Bound states of a network with five attractive vertices and three leads

The wires are AB, BE, EF of length 1; AC, CD, DF of length 2. Half-infinite leads start at A, E and F. A continuous ψ has the energy ∫ψ′² + Σαψ(vertex)², with α = −3/2 at B and E; α = −1 at C, D and F; α = 0 at A. Count the levels λ = −κ² below the continuum, and bound them.

Bounds on λ and κ are rounded outwards (lower ones down, upper ones up), and for the supersolution κ coth κℓ is rounded down and κ/sinh κℓ up. Percentages and factors come from the printed bounds, and are rounded up.

For given vertex values, named after the vertices, the least energy is approached with ψ linear on the wires and nearly constant on the leads:

3A²/2 + B²/2 + E²/2 + F²/2 − 2AB − AC − 2BE − CD − DF − 2EF
= (3/2)(A − 2B/3 − C/3)² − (1/6)(B + 2C + 6E)² + (1/2)(C − D + 4E)² − (1/2)(D − 4E + F)² + (13/2)(E − 6F/13)² − (5/13)F².

With three negative squares, there are exactly three negative levels.

Cutting every wire at its midpoint lowers all levels, and forcing ψ = 0 at a vertex's neighbours raises the lowest. Either way, each attractive vertex is left at the centre of a star, whose κ solves one equation.

vertex | cut star | pinned star
B | κ[2 tanh(κ/2)] = 3/2, κ ≤ 1.307 | unbound: Σ1/ℓ = 2 ≥ 3/2
C, D | κ[2 tanh(κ)] = 1, κ ≤ 0.772 | unbound: Σ1/ℓ = 1 ≥ 1
E | κ[1 + 2 tanh(κ/2)] = 3/2, κ ≤ 0.838 | unbound: Σ1/ℓ = 2 ≥ 3/2
F | κ[1 + tanh(κ/2) + tanh(κ)] = 1, κ ≤ 0.562 | unbound: Σ1/ℓ = 3/2 ≥ 1

So λ₁ ≥ −1.71. No pinned star binds, though the network does.

For given vertex values, the least energy plus κ²∫ψ² is a quadratic form. Its matrix Q has the diagonal α + κ×(leads) + Σκ coth κℓ and the off-diagonals −κ/sinh κℓ. At κ = 0.83, (κ coth κℓ, κ/sinh κℓ) is (1.219, 0.894) for ℓ = 1; (0.892, 0.328) for ℓ = 2. Rounded down and applied to (17, 50, 13, 14, 35, 19), Q gives

A: 2.941×17 − 0.894×50 − 0.328×13 = 1.033
B: 0.938×50 − 0.894×(17 + 35) = 0.412
C: 0.784×13 − 0.328×(17 + 14) = 0.024
D: 0.784×14 − 0.328×(13 + 19) = 0.48
E: 1.768×35 − 0.894×(50 + 19) = 0.194
F: 1.941×19 − 0.328×14 − 0.894×35 = 0.997

Such a positive vector with no negative row (a supersolution) makes Q positive semidefinite, so λ₁ ≥ −0.6889. In general Q has one negative pivot for each level below −κ². Take the pivots from A to F.

At κ = 0.822 they are 2.92, 0.657, 0.719, 0.620, 0.499, 0.018, and at 0.821 the negative one is F's −0.0070, so −0.6757 ≤ λ₁ ≤ −0.6740.
At κ = 0.575 they are 2.39, 0.340, 0.262, −0.219, 0.069, 0.558, and at 0.574 the negative ones are D's −0.23 and F's −0.66, so −0.3307 ≤ λ₂ ≤ −0.3294.
At κ = 0.153 they are 1.68, −0.076, 1.01, −0.210, 15.8, 0.0030, and at 0.152 the negative ones are B's −0.077, D's −0.21 and F's −6.9×10⁻⁵, so −0.02341 ≤ λ₃ ≤ −0.02310.

Against those upper bounds, κ² of the deepest cut stars overstates the binding energies by at most a factor of 2.6, a factor of 2.2 and a factor of 26, and the supersolution, with κ set just above the numerical ground state's, overstates the first by at most 2.3%.

With R the inverse of the zero-energy form's matrix, changing one α by −1/Rᵥᵥ makes that form singular, and a level passes through zero.

vertex | α | Rᵥᵥ | the count becomes
A | 0 | −7/5 | 2 for α ≥ 5/7 ≈ 0.714
B | −3/2 | −2 | 2 for α ≥ −1
C | −1 | −13/5 | 2 for α ≥ −8/13 ≈ −0.615
D | −1 | −7/5 | 2 for α ≥ −2/7 ≈ −0.286
E | −3/2 | −2/5 | 2 for α ≥ 1
F | −1 | −13/5 | 2 for α ≥ −8/13 ≈ −0.615